Temple and Schur bounds for Cr₆ as a closed ladder of 3 rungs with crossed diagonals

All 6 sites are Cr³⁺ (s = 3/2). H = Σ J Sᵢ·Sⱼ over 15 bonds (model values, cm⁻¹):
J = 10 on 1–4, 2–4, 2–5, 2–6, 3–4, 3–5, 3–6
J = 9 on 1–6
J = 8 on 1–2, 1–3, 1–5, 2–3, 4–5, 4–6, 5–6
Bound E(S), the lowest energy of total spin S, and find the ground state's spin.

Bounds are rounded outwards (lower ones down, upper ones up), and the squared elements w and the terms of Schur's sum are rounded up. Errors and differences come from the printed numbers.

With S(…) summing spins, H is H₀ = 8 S₁·S₃ + 8 S(1,3)·S₂ + 8 S₄·S₆ + 8 S(4,6)·S₅ + 10 S(1,2,3)·S(4,5,6) plus V = −2 S₁·S₅ − S₁·S₆. If S(1,3), S(1,2,3), S(4,6) and S(4,5,6) have spins a, b, c and d, H₀ has Kambe's levels ε = −b(b+1) − d(d+1) + 5 S(S+1) − 90. Piece by piece,
  −2 S₁·S₅ ≥ −2×(3/2)×(3/2) = −4.5
  −S₁·S₆ ≥ −(3/2)×(3/2) = −2.25
So V ≥ −4.5 − 2.25 = −6.75.

By Weyl, a sector's nth level is at least its nth ε − 6.75; ρ is this bound for n = 2. Its first Kambe state has ⟨H⟩ = η ≥ E, where each bond of V adds J × projection factors × the dot product of the groups it joins. V's squared elements w to other states follow from 6j symbols, and only nonzero ones are listed. Temple gives E ≥ η − Σw/(ρ − η) if η < ρ. The Schur complement gives E ≥ L if L < ρ and Σ w/(ε − 6.75 − L) ≤ η − L.

S = 0, 34 multiplets: (a, b, c, d) = (3, 9/2, 3, 9/2) at ε = −139.5, (2, 7/2, 2, 7/2) at −121.5, (2, 7/2, 3, 7/2) at −121.5, (3, 7/2, 2, 7/2) at −121.5, …
  η = −139.5 − 2×(1/3)×(1/3)×(−99/4) − 1×(1/3)×(1/3)×(−99/4) = −131.25, and ρ = −128.25.
  To (2, 7/2, 2, 7/2) at −121.5: w = 45/64 < 0.7032
  To (2, 7/2, 3, 7/2) at −121.5: w = (−2×2 + 1)²×15/64 < 2.11
  To (3, 7/2, 2, 7/2) at −121.5: w = 15/64 < 0.2344
  To (3, 7/2, 3, 7/2) at −121.5: w = (−2×2 + 1)²×5/64 < 0.7032
  Temple: E ≥ −131.25 − 3.7508/3 ≥ −132.501.
  Schur: L = −132.2 works, as 0.7032/3.95 + 2.11/3.95 + 0.2344/3.95 + 0.7032/3.95 ≤ 0.1781 + 0.5342 + 0.0594 + 0.1781 = 0.9498 ≤ 0.95.

S = 1, 90 multiplets: (a, b, c, d) = (3, 9/2, 3, 9/2) at ε = −129.5, (2, 7/2, 3, 9/2) at −120.5, (3, 7/2, 3, 9/2) at −120.5, (3, 9/2, 2, 7/2) at −120.5, …
  η = −129.5 − 2×(1/3)×(1/3)×(−95/4) − 1×(1/3)×(1/3)×(−95/4) = −1459/12, between −121.5834 and −121.5833, and ρ = −127.25.
  To (2, 7/2, 3, 9/2) at −120.5: w = (−2 − 1)²×11/108 < 0.9167
  To (3, 7/2, 3, 9/2) at −120.5: w = (−2 − 1)²×11/324 < 0.3056
  To (3, 9/2, 2, 7/2) at −120.5: w < 0.1019
  To (3, 9/2, 3, 7/2) at −120.5: w = (−2×2 + 1)²×11/324 < 0.3056
  To (2, 7/2, 2, 7/2) at −111.5: w < 0.6685
  To (2, 7/2, 3, 7/2) at −111.5: w = (−2×2 + 1)²×385/1728 < 2.006
  To (3, 7/2, 2, 7/2) at −111.5: w < 0.2229
  To (3, 7/2, 3, 7/2) at −111.5: w = (−2×2 + 1)²×385/5184 < 0.6685
  Temple fails, as η ≥ ρ.
  Schur: L = −127.543 works, as 0.9167/0.293 + 0.3056/0.293 + 0.1019/0.293 + 0.3056/0.293 + 0.6685/9.293 + 2.006/9.293 + 0.2229/9.293 + 0.6685/9.293 ≤ 3.1287 + 1.0431 + 0.3478 + 1.0431 + 0.072 + 0.2159 + 0.024 + 0.072 = 5.9466 ≤ 5.9596.

Diagonalization certifies −131.53152 ≤ E(0) ≤ −131.53151. Errors from that upper end, relative to η − E ≈ −131.25 + 131.53151 = 0.28151, with Schur and Ritz keeping the lowest Kambe states exactly:
  Weyl: ≥ −146.25 (5228%)
  Temple: ≥ −132.501 (344%)
  1 state: ≥ −132.2 (237%), ≤ −131.25 (100%)
  5 states: ≥ −131.5350 (1.2%), ≤ −131.5228 (3.1%)
  14 states: ≥ −131.53155 (0.014%), ≤ −131.53137 (0.050%)
Second-order perturbation theory, −131.25 − 0.7032/18 − 2.11/18 − 0.2344/18 − 0.7032/18 ≈ −131.458, is too high by 26% of η − E.

For other spins Weyl gives E(2) ≥ −116.25 from (3, 9/2, 3, 9/2), E(3) ≥ −86.25 from (3, 9/2, 3, 9/2), E(4) ≥ −46.25 from (3, 9/2, 3, 9/2), and no less for the rest. So S = 0 is lowest, by between −127.543 + 131.53151 = 3.98851 and −121.5833 + 131.53152 = 9.94822 cm⁻¹.